Which of these lower bounds are real? 3 electrons in 4 orbitals of the radical cation of thiazole with its C1–H6 bond stretched to 1.90 Å

C₃H₃NS⁺, the radical cation of thiazole (SMILES c1cscn1, with its heavy atoms numbered from the left), with its C1–H6 bond stretched from 1.08 to 1.90 Å. Bond lengths in Å: C1–C2 1.39; C4–N 1.27; C1–N 1.34. We keep 3 electrons in 4 localized ROHF/6-31G orbitals of the doublet, and freeze the other 40. Filled in the mean field: 1 = π(C1–N–C4). Half filled: 2 = p(C1) + p(C2) − p(C4). Empty: 3 = π*(C4–N), 4 = π*(C1–C2).
H = Σ h_pq E_pq + ½ Σ (pq|rs) (E_pq E_rs − δ_qr E_ps), where E_pq = a†_p↑ a_q↑ + a†_p↓ a_q↓. It is defined by these rounded integrals, in millihartree, with h_pq = h_qp and (pq|rs) = (qp|rs) = (rs|pq). Any others are small, and are set to zero.
h11 = −1496, h22 = −1182, h33 = −1043, h44 = −926, h12 = −1, h13 = 86, h14 = 23, h23 = 40, h24 = −90, h34 = −22
(11|11) = 474, (11|22) = 297, (11|33) = 437, (11|44) = 319, (22|22) = 366, (22|33) = 290, (22|44) = 389, (33|33) = 475, (33|44) = 276, (44|44) = 453
(12|12) = 45, (13|13) = 114, (14|14) = 44, (23|23) = 48, (24|24) = 108, (34|34) = 29
(11|12) = −29, (11|13) = −76, (11|14) = −40, (11|23) = −28, (11|24) = 62, (11|34) = 59, (22|12) = 30, (22|13) = 9, (22|14) = 25, (22|23) = 20, (22|24) = −2, (22|34) = −7, (33|12) = −61, (33|13) = −11, (33|14) = −50, (33|23) = −63, (33|24) = 24, (33|34) = 36, (44|12) = 58, (44|13) = −30, (44|14) = 41, (44|23) = 47, (44|24) = 23, (44|34) = 7
(12|13) = −17, (12|14) = 34, (12|23) = 37, (12|24) = 17, (12|34) = −2, (13|14) = 24, (13|23) = −38, (13|24) = −21, (13|34) = −41, (14|23) = 12, (14|24) = 28, (14|34) = −9, (23|24) = −13, (23|34) = −3, (24|34) = 39

Several shortcuts offer a lower bound on the lowest doublet level without proving a gap. The aim is to refute each with a trial state, or else to prove it properly. The exact low levels and their states were computed first, by diagonalization. No proof relies on them, but they were used to pose the problem, and help to choose where to start, which bounds to try or keep and when to stop. A ket such as |udu0⟩ is the normalized, spin-adapted configuration with those occupations n1, n2, …, where u and d are single electrons that raise and lower the running spin by ½ (Condon–Shortley phases, creators in orbital order). Numbers are shown rounded, so 0.00 need not be exactly zero, and bounds are rounded outwards. Any number whose inputs aren't all shown comes from unrounded values, and a list of the lowest or largest may stop within a tie.

Setting up
E₁ ≤ E₂ ≤ … are the levels of H on the 20 doublet configurations of 3 electrons.
Measure energies from ⟨2u00|H|2u00⟩ = 2h11 + h22 + (11|11) + 2(11|22) − (12|12) = −2·1496 − 1182 + 474 + 2·297 − 45 = −3151. The mean field of |2u00⟩, F_pq = h_pq + Σ_r n_r [(pq|rr) − ½(pr|rq)], has F11 = −747.5, F22 = −450, F33 = −17, F44 = 3, F12 = −15, F23 = 11 and F34 = 71.5, with the rest at most 1 in size.
The lowest diagonal energies:
  |2u00⟩ at 0
  ⟨u200|H|u200⟩ = F22 − F11 + ½(22|22) − (11|22) + ½(12|12) = −450 + 747.5 + ½·366 − 297 + ½·45 = 206
  ⟨200u|H|200u⟩ = F44 − F22 + ½(22|22) − (22|44) + ½(24|24) = 3 + 450 + ½·366 − 389 + ½·108 = 301
  |20u0⟩ at 350

A trial state for E₁
Let ψ be the normalized lowest state in a trial space of selected configurations, with the mean μ (an upper bound), the residual r = (H − μ)ψ and the variance σ² = |r|². Select |2u00⟩, |0u20⟩ and |0u02⟩. Their matrix's lower triangle:
  |2u00⟩: 0
  |0u20⟩: 114, 890
  |0u02⟩: 44, 29, 1240
Then μ = −15.6 and σ² = 10400. Here ψ = 0.99|2u00⟩ − 0.12|0u20⟩ − 0.03|0u02⟩. The trial space holds the lowest configuration and the two that couple to it most. It was picked from eight simple trial spaces, favouring those for which the exact level shows that shortcuts fail. If the first level is E and the second is at least β > μ, then ⟨(H − E)(H − β)⟩ ≥ 0 gives Temple's bound E ≥ μ − σ²/(β − μ), whose last term is the loss.

The shortcuts (none of them proved, with Δ = H_ff − μ)
  (a) Temple's formula with the second Ritz value: β = 901 gives −15.65 − 10400/917 = −27.0
  (b) Temple's formula with the second diagonal energy: β = 206 gives −15.6 − 10440/221.6 = −62.7
  (c) Weinstein's μ − σ, as some level lies within σ of μ: −15.6 − √10440 = −117.8
  (d) Second order, doubled for safety, μ − 2 Σ r²/Δ: −15.6 − 2(49²/434 + 48²/820 + 36²/913 + …) = −46.8
  (e) The line through the lowest configuration's and ψ's variance and mean, at zero variance: −15.65·23900/(23900 − 10440) = −27.8

What could they have missed?
A configuration with coupling r that lies Δ higher should lower a state by the gain √(Δ²/4 + r²) − Δ/2. The gains for ψ add up to 15, as if its residual lay 10440/15.5 = 674 above μ, so any β much above 660 is suspect. But the residual can't warn of a state that ψ barely couples to. Each low configuration, less the gains from those above it:
  |2u00⟩: 0 − 29 = −29, with 0.99 in ψ
  |u200⟩: 206 − 87 = 119, with r = −3.8
  |200u⟩: 301 − 89 = 212, with r = 1.1
  |20u0⟩: 350 − 125 = 225, with r = −1.1

To second order, E₁ ≈ −31. So try to prove E₁ > −117.8, which takes a lower bound on E₁.

A lower bound on E₁
Gershgorin's theorem, with positive weights w, comes from a square (w_g c_f ± w_f c_g)² in the amplitudes of each two coupled configurations. Outside a chosen model space, it puts H above the diagonal matrix G_f = H_ff − R_f/w_f, with R_f = Σ |H_fg| w_g over the others outside. If the model space has m configurations, then by min-max level m + 1 is at least the lowest row G_f.
Take an empty model space. Equal weights give:
  |2u00⟩: 0 − (114 to |0u20⟩ + 44 to |0u02⟩ + 39 to |udu0⟩ + 269 to 12 others) = −466
  |u200⟩: 206 − (108 to |u002⟩ + 69.3 to |ud0u⟩ + 67 to |02u0⟩ + 429.3 to 13 others) = −468
The other 18 rows are at least −244. So E₁ ≥ −468. No weights can lift every row above a configuration's second-order energy, the lowest root of t = H_ff − Σ H_fg²/(H_gg − t), since each neighbour g needs w_g ≥ |H_fg| w_f/(H_gg − t). The lowest root, for |2u00⟩, is t = 0 − 114²/(890 − t) − 39²/(418 − t) − 38²/(795.5 − t) − … = −28. To reach a target t, start at w = 1 and keep raising each weight to the first whole number above R_f/(H_ff − t).
Try the target t = −117. Seven rows fall short, the worst needing 466/117 = 4.0 for |2u00⟩, 674/323 = 2.1 for |u200⟩ and 583/467 = 1.2 for |20u0⟩. The weights settle at 33 for |2u00⟩; 19 for |u200⟩; 14 for |udu0⟩; 13 for |20u0⟩; 11 for |uud0⟩ and |ud0u⟩; 10 for |200u⟩; 4 to 9 for 13 more. For example:
  |2u00⟩: 0 − (114·9 to |0u20⟩ + 39·14 to |udu0⟩ + 2257 to 13 others)/33 = −116
  |u200⟩: 206 − (69·11 to |ud0u⟩ + 108·7 to |u002⟩ + 4372 to 14 others)/19 = −104
So E₁ ≥ −117.

Hence E₁ ≥ −117, which is above −117.8. So (c) is true.

To second order, E₁ ≈ −31. So try to prove E₁ > −62.7, which takes a lower bound on E₁.

A lower bound on E₂
Bounds on E₂, E₃, E₄ and E₅ were sought with six model spaces from a greedy search, and the one below was picked for a wide gap, favouring fewer states to follow.
Take |2u00⟩, |u200⟩, |20u0⟩, |200u⟩, |udu0⟩ and |ud0u⟩ as the model space.
Take the target t = 280, the best for the fold below of ten that were tried, each raised by bisection as far as limited weights allow. Four rows fall short, the worst needing 417/210 = 2.0 for |uud0⟩, 486/303 = 1.6 for |uu0d⟩ and 455/362 = 1.3 for |02u0⟩. The weights settle at 7 for |uud0⟩; 6 for |uu0d⟩; 5 for |u0ud⟩ and |02u0⟩; 2 to 3 for 10 more. For example:
  |uud0⟩: 490 − (47·5 to |02u0⟩ + 35.5·6 to |uu0d⟩ + 997 to 10 others)/7 = 284
  |uu0d⟩: 583 − (95.5·5 to |u0ud⟩ + 35.5·7 to |uud0⟩ + 1029.3 to 10 others)/6 = 290
Let i and j run over a model space, and on the span of the other configurations let H be at least a diagonal matrix with entries b_f > e. Completing the square in their amplitudes folds them into the effective Hamiltonian M_ij = H_ij − Σ_f H_if H_fj/(b_f − e) (Löwdin's partitioning). As H − e has no more negative eigenvalues than M − e, and M falls as e rises, level k is at least the lesser of e and M's k-th eigenvalue.
Fold into |2u00⟩, |u200⟩, |20u0⟩, |200u⟩, |udu0⟩ and |ud0u⟩, with b_f = G_f and e = 70. This e is a round value near the best one, which was found numerically. The largest terms:
  |uud0⟩: couplings −23, 39, 47, 26, 57, 32; H_ff = 490, b_f − e = 214
  |u002⟩: couplings −28, 108, 9, −24, −28, −21; H_ff = 850, b_f − e = 278
  |020u⟩: couplings −34, 56, 0, 45, −11, 103; H_ff = 897, b_f − e = 351
  |0u20⟩: couplings 114, 38, 17, 0, −86, 29; H_ff = 890, b_f − e = 344
  |0udu⟩: couplings −17, 32, −24, −24, −48.5, 106.5; H_ff = 934.5, b_f − e = 338
  |0u02⟩: couplings 44, −28, 0, −34, 6.4, −75; H_ff = 1240, b_f − e = 239
  |002u⟩: couplings 0, 0, −24, 114, 6.4, −54; H_ff = 1137, b_f − e = 399
Then:
  M11 = 0 − 114²/344 − 44²/239 − 38²/233 − … = −73
  M22 = 206 − 108²/278 − 67²/248 − 48²/233 − … = 99
  M33 = 350 − 82²/232 − 47²/214 − 45²/248 − … = 286
  M44 = 301 − 114²/399 − 41²/233 − 45²/351 − … = 235
  M26 = 69 − 56·103/351 − 32·106.5/338 − 37·55/220 + … = 16
M's lower triangle:
  |2u00⟩: −73
  |u200⟩: −2, 99
  |20u0⟩: 4, −53, 286.5
  |200u⟩: −1, −34, 67, 235
  |udu0⟩: 58, −29, −104, −2, 347
  |ud0u⟩: 36, 16, −6.9, 8.2, 49, 395.7
Its lowest eigenvalues are −84, 71, 172, 285 and 378.5. So E₂ ≥ 70. With β = 70, E₁ ≥ −15.6 − 10400/85.6 = −138.

Improving the trial state for E₁
With g = β − μ, Temple's bound should rise by σ²/g − (σ² − r²)/(g + gain) − gain, so the gain itself helps while the variance that is left is above g(g + gain), and hurts after that.
Candidates to add:
  |udu0⟩ (π → π*(C4–N)): r = 0.992·39 + 0.12·86 − 0.032·6.4 = 49, Δ = 434, gain 5.5, rise 28
  |u020⟩: r = 0.992·38 + 0.12·85 = 48, Δ = 820, gain 2.8, rise 27
  |u0du⟩: r = −0.992·38 + 0.12·28 + 0.032·7.1 = −34, Δ = 811, gain 1.4, rise 14
  |u002⟩: r = −0.9918·28 − 0.0319·87 = −30.5, Δ = 866, gain 1.1, rise 11
  |02u0⟩: r = 0.992·17 + 0.032·39 − 0.124·3 = 17.7, Δ = 658, gain 0.48, rise 3.8
  |020u⟩: r = −0.992·34 − 0.032·69 − 0.12·3 = −36.3, Δ = 913, gain 1.4, rise 16
  |0uud⟩: r = 0.9918·29.4 − 0.124·8.6 + 0.032·11 = 28.44, Δ = 991, gain 0.82, rise 9.7
This step's goal is to lift the lower bound on E₁ above −61.6. Steps of fewer configurations were tried first, but the best of each size falls short of that. Add all but |u0du⟩ and |02u0⟩, the best five of these for the lower bound. Then μ = −26.6 and σ² = 2690. So E₁ ≥ −26.63 − 2695/96.6 = −54.6. Choosing by gain gives μ = −26.94, σ² = 2683, E₁ ≥ −54.7.

Hence E₁ ≥ −54.6, which is above −62.7. So (b) is true.

To second order, E₁ ≈ −31. So try to prove E₁ > −46.8, which takes a lower bound on E₁.

Improving the trial state for E₁
Candidates to add:
  |uud0⟩: r = −18.3, Δ = 517, gain 0.65, rise 3.0
  |u0du⟩: r = −31, Δ = 822, gain 1.2, rise 9.0
  |02u0⟩: r = 18.3, Δ = 669, gain 0.50, rise 3.1
Add |u0du⟩, the best one of these for the lower bound. Then μ = −27.8 and σ² = 1800. So E₁ ≥ −27.8 − 1800/97.8 = −46.3. Instead, |uud0⟩ gives μ = −27.3, σ² = 2330, E₁ ≥ −51.3; |02u0⟩ gives μ = −27.14, σ² = 2233, E₁ ≥ −50.2.

Hence E₁ ≥ −46.3, which is above −46.8. So (d) is true.

Hence E₁ ≤ −27.8, which is below −27. So (a) is false.

To second order, E₁ ≈ −30.8. So try to prove E₁ < −27.8, which takes an upper bound on E₁.

Improving the trial state for E₁
The largest |r| are 18 on |02u0⟩, 18 on |ud0u⟩ and 17 on |uu0d⟩. Totals above each cut:
  above 10: seven configurations, gain 2.8, share 94%
  above 3: nine configurations, gain 3.0, share 99.6%
Here the gains are second-order estimates, and the shares are parts of |r|². Add all above 10, and then any whose new residuals are above it, which takes the trial space from nine to 17 configurations. Then μ = −30.78 and σ² = 116. So E₁ ≥ −30.78 − 116/100.8 = −31.94.

Hence E₁ ≤ −30.78, which is below −27.8. So (e) is false.

Result
So E₁ lies in [−31.94, −30.78], a window of 1.16.
  (a) −27.0: false, by at least 3.7
  (b) −62.7: true, with at least 30 to spare
  (c) −117.8: true, with at least 85 to spare
  (d) −46.8: true, with at least 14 to spare
  (e) −27.8: false, by at least 2.9
Diagonalization gives E₁ = −31.03 and E₂ = 119 (computed). So (b) reached a true bound from a false β.